Is there a gap in a four-state chain with the moves 01 ↔ 10 ↔ 32 and 11 ↔ 30?

Each site of an infinite chain has the states |0⟩, |1⟩, |2⟩, |3⟩, and H = Σhᵢ, where hᵢ acts on 2 consecutive sites as P₁ + P₂ + P₃, with orthogonal projectors on
P₁: |01⟩ + 2|10⟩ − |32⟩
P₂: |11⟩ − |30⟩
P₃: |02⟩
Bound Δ, the infimum of the positive spectrum over all finite defects and domain walls between zero-energy states.

All bounds are rounded outwards (lower ones down, upper ones up). The percentage width comes from the printed bounds.

The moves conserve the count N(1) − N(2) + 2N(3). Up to period 3, the repeating patterns on which no term acts are 0, 2, 3, 12, 13, 122, 123 and 133.

Upper bounds. H maps a finite defect in such patterns only to other shapes and positions of it, and any positive level among these is at least Δ. A search of hundreds of defects for low levels gave these examples:
- …333 0 222… and …333 11 222… form a closed class, which stays in place. On it 2H = [[3,−1], [−1,1]]. Here the lowest level is (2 − √2)/2 ≤ 0.2929.
- …222 3 222…, …222 01 222… and …222 10 222… form a closed class, which stays in place. On it 6H = [[1,−1,−2], [−1,1,2], [−2,2,10]]. Here there is 1 zero mode, and the next level is (3 − √6)/3 ≤ 0.1836.
- …333 222…, …333 01 222…, …333 10 222…, …333 111 222… and …333 130 222… form a closed class, which stays in place. On it 6H = [[1,−1,−2,0,0], [−1,4,2,−3,0], [−2,2,10,0,0], [0,−3,0,6,−3], [0,0,0,−3,9]]. Here the lowest level is at most 0.0543058, a root of 24x⁴ − 96x³ + 108x² − 24x + 1.

On 3 sites, h₁+h₂ splits the strings on which it acts into connected classes:
001 010 032 100 320: [[1,2,−1,0,0], [2,5,−2,2,−1], [−1,−2,1,0,0], [0,2,0,4,−2], [0,−1,0,−2,1]]/6, eigenvalues 0 (×3), 2/3, 4/3
002 (and 5 more with this spectrum): 1
011 030 101 110 132 300 321: [[4,−3,2,0,0,0,−1], [−3,3,0,0,0,0,0], [2,0,5,2,−1,0,−2], [0,0,2,7,−2,−3,0], [0,0,−1,−2,1,0,0], [0,0,0,−3,0,3,0], [−1,0,−2,0,0,0,1]]/6, characteristic polynomial x³(36x⁴ − 144x³ + 197x² − 106x + 18), eigenvalues 0 (×3), 0.316, 0.756, 1.24, 1.68
012 102 322: [[1,2,−1], [2,10,−2], [−1,−2,1]]/6, characteristic polynomial x(3x² − 6x + 1), eigenvalues 0, (3 − √6)/3, (3 + √6)/3
013 103 323 (and 1 more with this spectrum): [[1,2,−1], [2,4,−2], [−1,−2,1]]/6, eigenvalues 0 (×2), 1
111 130 301 310 332: [[6,−3,−3,0,0], [−3,3,0,0,0], [−3,0,4,2,−1], [0,0,2,4,−2], [0,0,−1,−2,1]]/6, characteristic polynomial x²(x − 1)(3x² − 6x + 2), eigenvalues 0 (×2), (3 − √3)/3, 1, (3 + √3)/3
112 302: [[1,−1], [−1,3]]/2, characteristic polynomial 2x² − 4x + 1, eigenvalues (2 − √2)/2, (2 + √2)/2
113 303 (and 2 more with this spectrum): [[1,−1], [−1,1]]/2, eigenvalues 0, 1

Lower bounds. Let εₘ be the least nonzero level of m consecutive terms with open ends. Terms more than 1 apart commute, so their products are ≥ 0, and ‖h‖ ≤ 1. Squaring the block and adding its translates, as Knabe did, then gives Δ ≥ (mεₘ − 1)/(m − 1), which no length below makes positive. More flexibly, a semidefinite program makes Σᵢⱼhᵢhⱼ/(m − |i − j|) − γΣhᵢ/m + Y⊗1 − 1⊗Y ≥ 0 on the block, where Y acts on the excited states of m − 1 terms, within each class of strings that they connect. Over all translates Y cancels and only distant products are missing, so H² ≥ γH and Δ ≥ γ.
m | largest matrix | εₘ ≥ | in the class of | unknowns in Y | γ | seconds
2 | 7 | 0.1835 | 012 | 3 | fails (≈ −0.26) | 0.02
3 | 19 | 0.0543 | 1112 | 36 | 0.0280 | 0.2
4 | 52 | 0.0543 | 11120 | 358 | 0.05380 | 0.8
5 | 149 | 0.0543 | 031112 | 3508 | 0.0543057 | 9

What mattered at m = 4. Each version of that inequality is limited by a worst block state (uncertified), whose products at distance 0, 1, … add up to about the best γ, in units of its energy. With Y = 0 it has 12, 39, 38, 11% of its energy on successive terms (averaged over degenerate states), whereas Y forces equal shares.
version | % of its energy in the leading parts of h | products by distance | γ
Y = 0 | P₂: 42, P₃: 33, P₁: 25 | 1.000, −1.261, ≈0, ≈0 | none
no products beyond distance 1 | P₁: 53, P₃: 25, P₂: 22 | 1.000, −1.075 | none
full | P₂: 42, P₃: 32, P₁: 26 | 1.0000, −0.9490, 0.0023, 0.0006 | 0.05380

So 0.0543057 ≤ Δ ≤ 0.0543058, a width of under 0.001% of the upper bound.